The transverse-field Ising model on a triangulated polyhedron with 8 vertices, at Γ = 3

With Pauli matrices on 8 sites, H = C − Γ Σ Xᵢ and C = Σ J ZᵢZⱼ over 18 bonds:
J = 2 on 1–2, 1–3, 2–3, 5–6, 6–7, 6–8
J = 1 on 1–4, 2–4, 3–4, 5–7, 7–8
J = −1 on 2–5, 2–6, 3–6, 3–8, 4–5, 4–7, 4–8
Bound the lowest energy E₀.

Bounds are rounded outwards (lower ones down, upper ones up), and the values g(b) are rounded down before they are summed. Errors come from the printed bounds.

C is least, −10, in 6 configurations, such as {2,3,6} down, which frustrates 1–4, 2–3, 2–5, 3–8, 5–7, 7–8. So −10 − 8×3 = −34 ≤ E₀ ≤ −24, the energy with every X = 1. Give each site half of its bonds' energy, of size at most ½Σ|J|. Xᵢ anticommutes with that, so E₀ ≥ −4×√(3² + 2.5²) − √(3² + 3²) − 2×√(3² + 3.5²) − √(3² + 4²) ≥ −34.083. That ignores frustration. Sharing out only 0.45C, and bounding the rest by C's minimum, E₀ ≥ −0.55×10 − 4×√(3² + 1.125²) − √(3² + 1.35²) − 2×√(3² + 1.575²) − √(3² + 1.8²) ≥ −31.881.

No off-diagonal element is positive, so E₀ ≥ min Hψ/ψ over configurations, for any ψ > 0 (Barta). Take ψ = r^(C/2) with r = 0.881. If flipping site i raises C by 2bᵢ, then Hψ/ψ = Σ g(bᵢ) with g(b) = −b/2 − 3×0.881ᵇ, which is at least −5.089 at b = 8, −4.736 at 7, −4.403 at 6, −4.093 at 5, −3.808 at 4, −3.552 at 3, −3.329 at 2, −3.143 at 1, −3 at 0, −2.906 at −1, −2.866 at −2, −2.888 at −3, −2.98 at −4, −3.153 at −5, −3.417 at −6, −3.783 at −7, −4.267 at −8. The worst configuration at each value of C:
C | configurations | down spins of the worst | Hψ/ψ
−10 | 6 | {2,3,6} | g(8) + g(4) + g(3) + 5g(1) ≥ −28.164
−8 | 20 | {2,6} | g(6) + g(5) + g(3) + g(2) + 2g(1) + 2g(−1) ≥ −27.475
−6 | 24 | {1,6,7} | 3g(5) + 2g(0) + 3g(−1) ≥ −26.997
−4 | 34 | {1,2,3,6} | g(8) + g(6) + 3g(1) + 3g(−3) ≥ −27.585
−2 | 52 | {2,3,4,6} | g(8) + g(5) + 5g(−1) + g(−4) ≥ −26.692
0 | 28 | {1,2,4,5} | g(7) + g(5) + 2g(−1) + 2g(−2) + 2g(−3) ≥ −26.149
2 | 16 | {6} | g(4) + 2g(3) + g(1) + g(0) + 3g(−5) ≥ −26.514
4 | 28 | {6,7} | 2g(5) + g(0) + g(−1) + g(−2) + 3g(−5) ≥ −26.417
6 | 14 | {2,3} | g(4) + g(3) + 2g(−1) + 3g(−3) + g(−8) ≥ −26.103
8 | 14 | {1,2,3,4,6} | g(8) + 3g(−1) + 3g(−5) + g(−6) ≥ −26.683
10 | 8 | {1,2,4} | g(7) + g(−1) + 2g(−3) + g(−4) + 2g(−5) + g(−6) ≥ −26.121
12 | 2 | {1,2,3} | g(6) + 4g(−3) + 2g(−5) + g(−8) ≥ −26.528
14 | 8 | {2,3,4} | g(5) + 2g(−3) + g(−4) + 3g(−5) + g(−8) ≥ −26.575
24 | 2 | {1,2,3,4} | 4g(−5) + g(−6) + 2g(−7) + g(−8) ≥ −27.862
So Barta's bound is E₀ ≥ −28.164.

The eigenvector certifies −26.22274 ≤ E₀ ≤ −26.22273. It has mean X ≈ 0.93, and weight ≈ 0.095 on the 6 minima of C. Optimized Barta and Rayleigh bounds, with sizes counted after symmetry, and errors from that upper end relative to the 2.22273 that it gains below −24:
  log ψ ∝ C (1 parameter): −28.133 (86%) and −26.168 (2.5%)
  a weight per bond (11 parameters): −27.299 (48%) and −26.189 (1.5%)
  + ZᵢZⱼ at distance 2 (18 parameters): −26.423 (9.0%) and −26.2216 (0.051%)
  + any function of each bᵢ (39 parameters): −26.255 (1.5%) and −26.22268 (<0.01%)
Minimizing ⟨H⟩ subject only to ⟨O†O⟩ ≥ 0 needs no enumeration. It gives −26.344 (5.5%; 60 moments) with O spanned by 1 and single Paulis, −26.344 (5.5%; 155 moments) with bond ZZ too and −26.22344 (0.032%; 979 moments, 0.7 s) with all bond strings.

The two simple lower bounds at other fields, each retuned, with wC shared out among the sites and the rest bounded by C's minimum:
Γ | w | anticommutation ≥ | r | Barta ≥ | E₀ ≤
0.25 | 0.05 | −11.85 | 0.64 | −10.92 | −10.23
1 | 0.15 | −17.30 | 0.775 | −14.84 | −12.93
10 | 1 | −83.64 | 0.9549 | −81.68 | −80.80